Second-order perturbation theory made rigorous: a lower bound on the ³D° energy of Mo³⁶⁺

In Mo³⁶⁺, N = 6 electrons move around a fixed nucleus of charge Z = 42. In atomic units their nonrelativistic Hamiltonian is H = Σ h_i + Σ 1/r_ij, with h = −½∇² − Z/r and the second sum over the 15 pairs. We bound E, the lowest energy with total spin S = 1, orbital angular momentum L = 2 and odd parity, in the continuum and not just in a basis set. H conserves those and the z components of S and L, so we fix them all. States and levels of H always mean those of this sector. Working is shown rounded, but the final bounds have been verified in interval arithmetic from the exact integrals. Bounds on E are rounded outwards, and the windows between them come from the printed numbers. Some other working uses unrounded values, so its last digits may not match, and a number printed as zero may only be small.

Shells and pairs
The levels of h are −Z²/2n², which is −882 for the K shell (1s) and −220.5 for the L shell (2s and 2p). Call everything orthogonal to them external, or X. There h ≥ −Z²/18 = −98.0. The lowest occupation of the shells is K²L⁴, with a one-electron energy of −(3/2)Z² = −2646. Its only ³D° term comes from the configuration 1s² 2s 2p³. Call it Φ. Here are the hydrogenic pair states ψ, with the mean number of pairs that Φ has in each. The last column is the squared norm of the part of ψ/r₁₂ in which both electrons are external.
pair | number | ⟨r₁₂⟩ | ⟨1/r₁₂⟩ | both external
1s² ¹S | 1 | 0.05208 | 26.25 | 338
1s2s ¹S | 1/2 | 0.1469 | 9.737 | 64.1
1s2s ³S | 3/2 | 0.1491 | 7.893 | 1.74
1s2p ¹P° | 3/2 | 0.1216 | 10.91 | 33.3
1s2p ³P° | 9/2 | 0.1281 | 9.481 | 7.73
2s² ¹S | 0 | 0.2015 | 6.316 | –
2s2p ¹P° | 1/2 | 0.1602 | 8.039 | 22.6
2s2p ³P° | 5/2 | 0.2121 | 5.578 | 2.81
2p² ¹S | 0 | 0.1627 | 9.105 | –
2p² ³P | 3/2 | 0.1719 | 6.891 | 6.36
2p² ¹D | 3/2 | 0.1682 | 7.777 | 22.7
The pairs 2s² ¹S and 2p² ¹S have the same symmetry. The element between them is 0.04494 for r₁₂.

The upper bound
Summed over the pairs, the repulsion is 26.25 + (1/2)·9.737 + (3/2)·7.893 + (3/2)·10.91 + (9/2)·9.481 + (1/2)·8.039 + (5/2)·5.578 + (3/2)·6.891 + (3/2)·7.777 = 142.0, so the hydrogenic state has the energy −2504.0. With Z − q in place of Z in its orbitals, it has −(3/2)(Z² − q²) + 3.380(Z − q). That is least at q = 1.13, and gives E ≤ −2505.9. Hydrogenic orbitals with the separate charges 41.6 for 1s, 40.4 for 2s and 39.4 for 2p, made orthogonal in order of n, give E ≤ −2507.3.

Floors under the other states
Bazley's inequality says that 1/r₁₂ ≥ Π(Π r₁₂ Π)⁻¹Π for any projector Π on pair states. For each pair we may choose Π according to where the other electrons are, since that commutes with everything that acts on the pair. Take Π to project on the KK, KL or LL pair states, whichever makes the number of K electrons 2. The resulting Hamiltonian conserves the occupation of the shells. With two K electrons, each pair within the K and L shells keeps a repulsion of 1/⟨r₁₂⟩. The exception is 2s² ¹S with 2p² ¹S, whose 2 × 2 matrix has to be inverted. That gives them 5.287 and 6.551, with −1.461 between them. All other pairs keep nothing.

In K²L³X, the K and L electrons must have spin 1/2 or 3/2. Of such terms, 1s² 2s² 2p with 1s² 2p³ ²P° keeps the least repulsion, 19.20 + 6.807 + 3·6.708 + (1/2)·8.222 + (3/2)·7.805 + 5.287 + (1/2)·6.244 + (3/2)·4.716 = 77.4 in 1s² 2s² 2p, likewise 84.7 in 1s² 2p³, and −1.2 between them. The lower eigenvalue of that matrix is 77.2. In the same way, each other occupation that occurs in the sector has a floor under its energy.
occupation | one-electron energy ≥ | lowest term | repulsion kept | floor
K²L³X | −2523.5 | 1s² 2s² 2p with 1s² 2p³ ²P° | 77.2 | −2446.3
K²L²X² | −2401.0 | 1s² 2s² with 1s² 2p² ¹S | 51.1 | −2349.9
KL⁵ | −1984.5 | – | 0 | −1984.5
KL⁴X | −1862.0 | – | 0 | −1862.0
KL³X² | −1739.5 | – | 0 | −1739.5
L⁵X | −1200.5 | – | 0 | −1200.5
L⁴X² | −1078.0 | – | 0 | −1078.0
Of the remaining occupations that symmetry doesn't rule out, K²LX³ has the lowest floor, −2245.8.
Φ itself keeps a repulsion of 112.7, for an energy of −2533.3. So far, then, E ≥ −2533.4.

Treating Φ exactly
We needn't give up any repulsion in Φ. Let μ = ⟨Φ|H|Φ⟩ = −2504.0, and let R = (H − μ)Φ be the residual. Divide the states orthogonal to Φ into parts, such that H is at least the operator that equals μ + g_c on part c, and let w_c be the squared norm of R in that part. For a state aΦ + Σ χ_c, completing the square in each χ_c gives
⟨H − μ + x⟩ ≥ x|a|² + Σ [2 Re(a⟨χ_c|R⟩) + (x + g_c)|χ_c|²] ≥ [x − Σ w_c/(x + g_c)]|a|².
So E ≥ μ − x whenever every x + g_c is positive and x ≥ Σ w_c/(x + g_c). This is the Feshbach–Schur, or Löwdin, bound. Each gap g_c is a floor less μ.

Since Φ is an eigenstate of Σ h_i, R is just the part of (Σ 1/r_ij)Φ that is orthogonal to Φ. Its weight in KL³X² is (1/2)·64.1 + (3/2)·1.74 + (3/2)·33.3 + (9/2)·7.73 = 119. Its weight in K²L³X can be estimated from the spherical mean Y(r) of the potential that an outer electron feels from the others. The external part of Y times its orbital has a squared norm of ⟨Y²⟩ less the part within K and L, which is 1733 − 1522 = 211 for 2s and 2002 − 1803 = 199 for 2p. That adds up to 807 over the outer electrons, and with exchange and the other moves it is 670. Its whole squared norm is the variance σ² = 1389, and the lowest gap is g = 57.8. Temple's inequality would give x = σ²/g = 24.0. Our inequality with a single part needs x(x + 57.8) = 1389, or x = 18.3. But not all of R lies at the lowest floor. With one part for each occupation, x = 10.8:
part | weight w | gap g | w/(x + g)
K²L³X | 670 | 57.8 | 9.8
K²L²X² | 61.9 | 154.1 | 0.4
KL⁵ | 32.9 | 519.5 | 0.1
KL⁴X | 156 | 642.0 | 0.2
KL³X² | 119 | 764.5 | 0.2
L⁵X | 11.0 | 1304 | 0.0
L⁴X² | 338 | 1426 | 0.2

Step 1
We can divide a part further by the hydrogenic shell n of its external electrons, counting the continuum as n = ∞. Beyond shell n, each has h ≥ −Z²/2(n + 1)². At each step we try separating the next shell wherever we can, as far as n = 4 for one external electron and n = 3 for two.

Fixing the angular momentum l of a lone external electron fixes the parity of the others and limits their L, which can rule out their lowest term. In each part of K²L³X that isn't yet divided by l, we try separating the l with the most weight among those that would raise the floor.

The Hamiltonian H′ behind the floors discards D = H − H′ ≥ 0, whose mean in Φ is Δ = 142.0 − 112.7 = 29.3. With P = |Φ⟩⟨Φ|, our bound amounts to dropping (1 − P)D(1 − P). If we drop (1 − τP)D(1 − τP) instead, R is multiplied by τ, and Φ loses (1 − τ)²Δ. Writing s = Σ w_c/(x + g_c), the condition becomes x ≥ (1 − τ)²Δ + τ²s, which at the best τ is x ≥ sΔ/(s + Δ).

Of the seven divisions that we try, we list the best two.
try | x falls by
separate n = 3 in K²L³X | 2.3
separate l = 1 in K²L³X | 0.2
use the discarded repulsion | 2.7
So we use the discarded repulsion. Then x = 8.1, with s = 11.2.

Step 2
Of the seven divisions that we try, we list the best three.
try | x falls by
separate n = 3 in K²L³X | 1.4
separate l = 1 in K²L³X | 0.1
separate n = 3 in K²L²X² | 0.1
So we separate n = 3 in K²L³X. Then x = 6.7, with:
part | weight w | gap g | w/(x + g)
K²L³X with n = 3 for X | 220 | 57.8 | 3.4
K²L³X with n ≥ 4 for X | 450 | 100.7 | 4.2

Step 3
The floors don't need any repulsion in Φ. So where Π would put a pair's electron back in the L shell to make K²L⁴, we can instead project on pairs with that electron in shell n = 3. The largest eigenvalue of r₁₂ is under 13.62/Z with a K partner and 16.81/Z with an L partner, so that shell's floor in K²L³X rises by 42(2/13.62 + 3/16.81) = 13.7. But Φ then keeps only its KK repulsion, so Δ grows to 122.8.

Of the eight divisions that we try, we list the best three.
try | x falls by
separate l = 1 in K²L³X with n = 3 for X | 0.1
separate n = 4 in K²L³X | 0.3
separate n = 3 in K²L²X² | 0.1
let the n = 3 electron of K²L³X feel the repulsion | −0.8
So we separate n = 4 in K²L³X. Then x = 6.4, with:
part | weight w | gap g | w/(x + g)
K²L³X with n = 4 for X | 62.5 | 100.7 | 0.6
K²L³X with n ≥ 5 for X | 388 | 120.5 | 3.1

Step 4
Of the eight divisions that we try, we list the best three.
try | x falls by
separate l = 1 in K²L³X with n = 3 for X | 0.1
separate l = 1 in K²L³X with n ≥ 5 for X | 0.0
separate n = 3 in K²L²X² | 0.1
let the n = 3 electron of K²L³X feel the repulsion | −0.7
We keep a try only if it lowers x by at least 0.2, before rounding. Here none does, so we stop.

The proof
Take x = 6.4. The lowest gap of any state is 57.8, so every x + g_c is positive, and Σ w_c/(x + g_c) = 219.61/64.182 + 62.528/107.06 + 387.81/126.90 + 61.860/160.52 + 32.893/525.94 + 155.88/648.44 + 119.44/770.94 + 11.025/1309.9 + 337.95/1432.4 = 8.15. With Δ = 29.28, that makes sΔ/(s + Δ) = 6.38 ≤ x. So E ≥ μ − 6.4, with μ ≥ −2504.1.

Result
−2510.5 ≤ E ≤ −2507.3. The window of 3.2 is 2.3% of the hydrogenic state's repulsion, where Bazley's inequality alone left 26.1. For comparison, we try the hydrogenic states of eight other terms, each at its best q. Only 1s² 2s² 2p² with 1s² 2p⁴ ³P comes out below our window. It has a repulsion of 3.259Z, so with q = 1.09 its energy is at most −2510.8. That proves that the lowest ³D° state lies at least 0.3 above the lowest ³P state.